Two electrons in a cavity of radius 2, lowest ³S state: a lower bound from the local energy, built term by term

Electrons 1 and 2 move around a fixed centre. Their distances from it are a and b, and from each other u, and ∇ acts on the coordinates of both. A hard wall confines them to a ≤ 2 and b ≤ 2. E is the lowest level with orbital angular momentum 0 whose spatial wave function is antisymmetric in 1 and 2. In atomic units
  H = −∇²/2 + V, with V = 1/u.
A large variational calculation gives E ≈ 6.90392 (computed). The task is to prove a lower bound without a basis set.

Use Hylleraas's coordinates s = a + b, t = a − b and u. Let p = ab, and let c = (a² + b² − u²)/(2ab) be the cosine of the angle at the centre. So V = 1/u, and the configurations are |t| ≤ u ≤ s, with a ≤ 2 and b ≤ 2. The lowest state is unique and has no nodes beyond those that its symmetry forces, so it is χ times a function of s, t and u that is even in t, where χ = st. As ∇²χ = 0, ∇²(χf) = χΔf, where Δf = ∇²f + 2∇χ·∇f/χ. Then
  |∇s|² = 2, |∇t|² = 2, |∇u|² = 2, ∇s·∇t = 0, ∇s·∇u = s(1 − c)/u, ∇t·∇u = t(1 + c)/u, Δs = 4/s + 2s/p, Δt = 4/t − 2t/p, Δu = 8/u.

The local energy of φ = χ exp(−S) is
  W = Hφ/φ = V + ΔS/2 − |∇S|²/2.
For any state ψ of this form, integration by parts gives ⟨ψ|H − W|ψ⟩ = ∫|∇ψ − ψ∇φ/φ|²/2 ≥ 0, so E ≥ inf W (Barta's inequality). Here S must be finite inside the region. It may have cusps, but no kink across a surface, which would add a delta function to W. W is concave in the coefficients of S, so optimizing them is a convex problem with one constraint for each configuration, and only a few constraints are active. Adding a multiple of f to S changes W at the rate Δf/2 − ∇S·∇f. It can raise the best bound by at most its coefficient times the sum of these rates, weighted by the active constraints' Lagrange multipliers. Limits are for ε → 0⁺. Where W diverges, the constraint is that its leading coefficient is not negative, and the rates are those of that coefficient. The rates use the printed coefficients. Multipliers and optimized values are only computed. The multipliers add up to 1, apart from those where W diverges, and negligible ones are left out. “Proved” means that W ≥ the bound, with its denominators cleared, was verified rigorously for all configurations by Bernstein subdivision. Proved bounds are rounded down, and the gaps and their percentages come from the bounds and E as printed.

Start with S = αu + β(ln(4 − a²) + ln(4 − b²)), for which
  W = (4α + 1)/u − α² − 3β/(4 − a²) − 2βa/(s(4 − a²)) − 2βa/(t(4 − a²)) − 2βa²/(4 − a²)² − 3β/(4 − b²) − 2βb/(s(4 − b²)) + 2βb/(t(4 − b²)) − 2βb²/(4 − b²)² − (−βa/(4 − a²) − βb/(4 − b²))² − (βb/(4 − b²) − βa/(4 − a²))² − αs(1 − c)(−βa/(4 − a²) − βb/(4 − b²))/u − αt(1 + c)(βb/(4 − b²) − βa/(4 − a²))/u.
With β = −1 and α = 0.5, E ≥ 4.3 is proved, which leaves a gap of 2.6 to the computed E.
At the optimum, the active constraints are:
  (1) s = 1.8, t = 0, u = 1.8 (in line on opposite sides of the centre): multiplier 1
  (2) s = 2, t = 2 − ε, u = 2 (electron 2 at the centre, electron 1 at the wall, in line on opposite sides of the centre): ε²W → −2β² − 2β, multiplier 1.3

Each new term comes from a scan of simple ones, with constants sized from the variational wave function. Every candidate in turn is added, with all the coefficients roughly optimized, and one is picked by how much of the gap it closes, with a penalty for a long Δf. The other candidates shown are sampled afterwards, favouring those that gain, but leaving out any that beat it or nearly tie. Pairs of the candidates shown are tried too, though some may be skipped. A pair is kept only if it looks clearly better than those tried that include the term picked and have no tiny coefficient. The search also tries dropping a term that it added earlier, or changing any constant in it. These tries are reported only when they are adopted.

Round 1. About 100 candidates are tried for a term γf, including these:
  f = ln(20 + s² + t²), Δf = 32(25 + s² + t²)/(20 + s² + t²)².
  f = a²/(3 + a) + b²/(3 + b).
  f = t⁴/(5 + s)⁴, Δf = 40t²/(5 + s)⁴ − 8t⁴/(p(5 + s)⁴) − 16t⁴/(s(5 + s)⁵) − 8st⁴/(p(5 + s)⁵) + 40t⁴/(5 + s)⁶.
  f = t⁴/(2 + s)⁴, Δf = 40t²/(2 + s)⁴ − 8t⁴/(p(2 + s)⁴) − 16t⁴/(s(2 + s)⁵) − 8st⁴/(p(2 + s)⁵) + 40t⁴/(2 + s)⁶.
With all the coefficients optimized again:
  f | rates at (1), (2) | weighted sum | best γ | bound
  ln(20 + s² + t²) | 0.51, 0 | 0.51 | 5.3 | 6.50
  a²/(3 + a) + b²/(3 + b) | 1.1, 0 | 1.1 | 2.0 | 6.03
  t⁴/(5 + s)⁴ | 0, 0 | 0 | no gain (meaning under about 1% of what is left to gain)
  t⁴/(2 + s)⁴ | 0, 0 | 0 | no gain
Keep ln(20 + s² + t²), so that S = αu + β(ln(4 − a²) + ln(4 − b²)) + γ ln(20 + s² + t²).
With γ = 5.3, β = −1 and α = −0.14, E ≥ 6.49 is proved, which leaves a gap of 0.41.
At the optimum, the active constraints are:
  (1) s = 2.38, t = 0, u = 1.49 (78° apart as seen from the centre): multiplier 0.56
  (2) s = 1.59 + ε, t = 1.59, u = 1.59 (electron 2 at the centre, in line on the same side of the centre): multiplier 0.44
  (3) s = 2, t = 2 − ε, u = 2 (electron 2 at the centre, electron 1 at the wall, in line on opposite sides of the centre): ε²W → −2β² − 2β, multiplier 0.74

Round 2. About 100 candidates are tried for a term δf, including these:
  f = (s² + t²)², Δf = 96(s² + t²).
  f = t²/(5 + u), Δf = 12/(5 + u) − 4t²/(p(5 + u)) − 4t²(3 + c)/(u(5 + u)²) + 4t²/(5 + u)³.
  f = su², Δf = 4s(6 − c) + 4u²/s + 2su²/p.
  f = t²/(s + u), Δf = 12/(s + u) − 4t²/(p(s + u)) − 4t²/(s(s + u)²) − 4t²(3 + c)/(u(s + u)²) − 2st²/(p(s + u)²) + 4st²(1 − c)/(u(s + u)³) + 8t²/(s + u)³.
  f = t²/(2 + t²), Δf = 12/(2 + t²) − 4t²/(p(2 + t²)) − 28t²/(2 + t²)² + 4t⁴/(p(2 + t²)²) + 16t⁴/(2 + t²)³.
  f = su, Δf = 2s(5 − c)/u + 4u/s + 2su/p.
With all the coefficients optimized again:
  f | rates at (1), (2), (3) | weighted sum | best δ | bound
  (s² + t²)² | 76, 26, 0 | 54 | 0.0064 | 6.81
  t²/(5 + u) | 0.92, −∞, 0 | −∞ | no gain
  su² | 10, +∞, 0 | +∞ | 0.0081 | 6.55
  t²/(s + u) | 1.6, −∞, 0 | −∞ | no gain
  t²/(2 + t²) | 3, −∞, 0 | −∞ | no gain
  su | 0.98, +∞, 0 | +∞ | 0.0056 | 6.51
Keep (s² + t²)², so that S = αu + β(ln(4 − a²) + ln(4 − b²)) + γ ln(20 + s² + t²) + δ(s² + t²)².
With δ = 0.0064, γ = 3.83, β = −1 and α = −0.166, E ≥ 6.802 is proved, which leaves a gap of 0.10.
At the optimum, the active constraints are:
  (1) s = 1.26, t = 1.18, u = 1.26 (in line on opposite sides of the centre): multiplier 0.53
  (2) s = 1.91, t = 1.53, u = 1.53 (in line on the same side of the centre): multiplier 0.47

Round 3. About 100 candidates are tried for a term ηf, including these:
  f = ln(10 + s²), Δf = 12/(10 + s²) + 4s²/(p(10 + s²)) − 8s²/(10 + s²)².
  f = ln(0.5 + t²), Δf = 12/(0.5 + t²) − 4t²/(p(0.5 + t²)) − 8t²/(0.5 + t²)².
  f = ln(2 + t²), Δf = 12/(2 + t²) − 4t²/(p(2 + t²)) − 8t²/(2 + t²)².
  f = su².
  f = a²/(3 + a) + b²/(3 + b).
With all the coefficients optimized again:
  f | rates at (1), (2) | weighted sum | best η | bound
  ln(10 + s²) | 5.7, 0.57 | 3.3 | 0.054 | 6.816
  ln(0.5 + t²) | −31, −8.7 | −21 | no gain
  ln(2 + t²) | −17, −5.4 | −12 | −0.0090 | 6.811
  su² | 53, −1.5 | 27 | 0.0057 | 6.839
  a²/(3 + a) + b²/(3 + b) | 1.4, −0.83 | 0.35 | 0.16 | 6.820
Keep su², so that S = αu + β(ln(4 − a²) + ln(4 − b²)) + γ ln(20 + s² + t²) + δ(s² + t²)² + ηsu².
With η = 0.006, δ = 0.0062, γ = 3.82, β = −0.99 and α = −0.174, E ≥ 6.837 is proved, which leaves a gap of 0.067.
At the optimum, the active constraints are:
  (1) s = 1.67, t = 0.46, u = 1.19 (86° apart as seen from the centre): multiplier 0.41
  (2) s = 1.93, t = 1.22, u = 1.34 (44° apart as seen from the centre): multiplier 0.41
  (3) s = 2.28, t = 1.3, u = 2.28 (in line on opposite sides of the centre): multiplier 0.18

Round 4. About 100 candidates are tried for a term ζf, including these:
  f = 1/(10 + s + u), Δf = −4/(s(10 + s + u)²) − 8/(u(10 + s + u)²) − 2s/(p(10 + s + u)²) + 8/(10 + s + u)³ + 4s(1 − c)/(u(10 + s + u)³).
  f = t²u/s², Δf = 8t²(1 + c)/(s²u) + 12u/s² + 4t²u/s⁴ − 8t²u/(s²p).
  f = u²/(2 + s), Δf = 20/(2 + s) − 4s(1 − c)/(2 + s)² − 4u²/(s(2 + s)²) − 2su²/(p(2 + s)²) + 4u²/(2 + s)³.
  f = a⁴ + b⁴, Δf = 18(s² + t²).
  f = t²/(10 + s + u), Δf = 12/(10 + s + u) − 4t²/(p(10 + s + u)) − 4t²/(s(10 + s + u)²) − 4t²(3 + c)/(u(10 + s + u)²) − 2st²/(p(10 + s + u)²) + 4st²(1 − c)/(u(10 + s + u)³) + 8t²/(10 + s + u)³.
  f = u³, Δf = 36u.
With all the coefficients optimized again:
  f | rates at (1), (2), (3) | weighted sum | best ζ | bound
  1/(10 + s + u) | −0.0177, −0.00259, 0.0404 | −0.0010 | no gain
  t²u/s² | 2.2, −0.67, −4.4 | −0.16 | no gain
  u²/(2 + s) | 1.44, 0.561, −4.19 | 0.066 | no gain
  a⁴ + b⁴ | 19, −4.5, −76 | −7.7 | −0.0030 | 6.852
  t²/(10 + s + u) | 0.36, −0.47, −0.74 | −0.18 | −0.020 | 6.840
  u³ | 15, 9.1, −62 | −1.3 | −0.0029 | 6.841
Keep a⁴ + b⁴, so that S = αu + β(ln(4 − a²) + ln(4 − b²)) + γ ln(20 + s² + t²) + δ(s² + t²)² + ηsu² + ζ(a⁴ + b⁴).
With ζ = −0.003, η = 0.004, δ = 0.0071, γ = 3.8, β = −0.99 and α = −0.156, E ≥ 6.85 is proved, which leaves a gap of 0.054.

So far, S = −0.156u − 0.99(ln(4 − a²) + ln(4 − b²)) + 3.8 ln(20 + s² + t²) + 0.0071(s² + t²)² + 0.004su² − 0.003(a⁴ + b⁴)
gives E ≥ 6.85. The gap is 2.1% of the first one. Optimized, all the terms give 6.852, and leaving out one that was added earlier would give:
  without ln(20 + s² + t²): 5.33
  without (s² + t²)²: 6.65
  without su²: 6.832

The search went further. Those steps are left out, as each gained little or was not proved, but they did lead to a better bound. The best one proved is E ≥ 6.863, which leaves a gap of 0.041, and comes from
  S = −0.221u − 0.998(ln(4 − a²) + ln(4 − b²)) + 3.93 ln(20 + s² + t²) + 0.007(s² + t²)² + 0.005su² − 0.0047(a⁴ + b⁴) + 0.1 ln(3 + u²) − 0.02(ln(1 + a²) + ln(1 + b²)).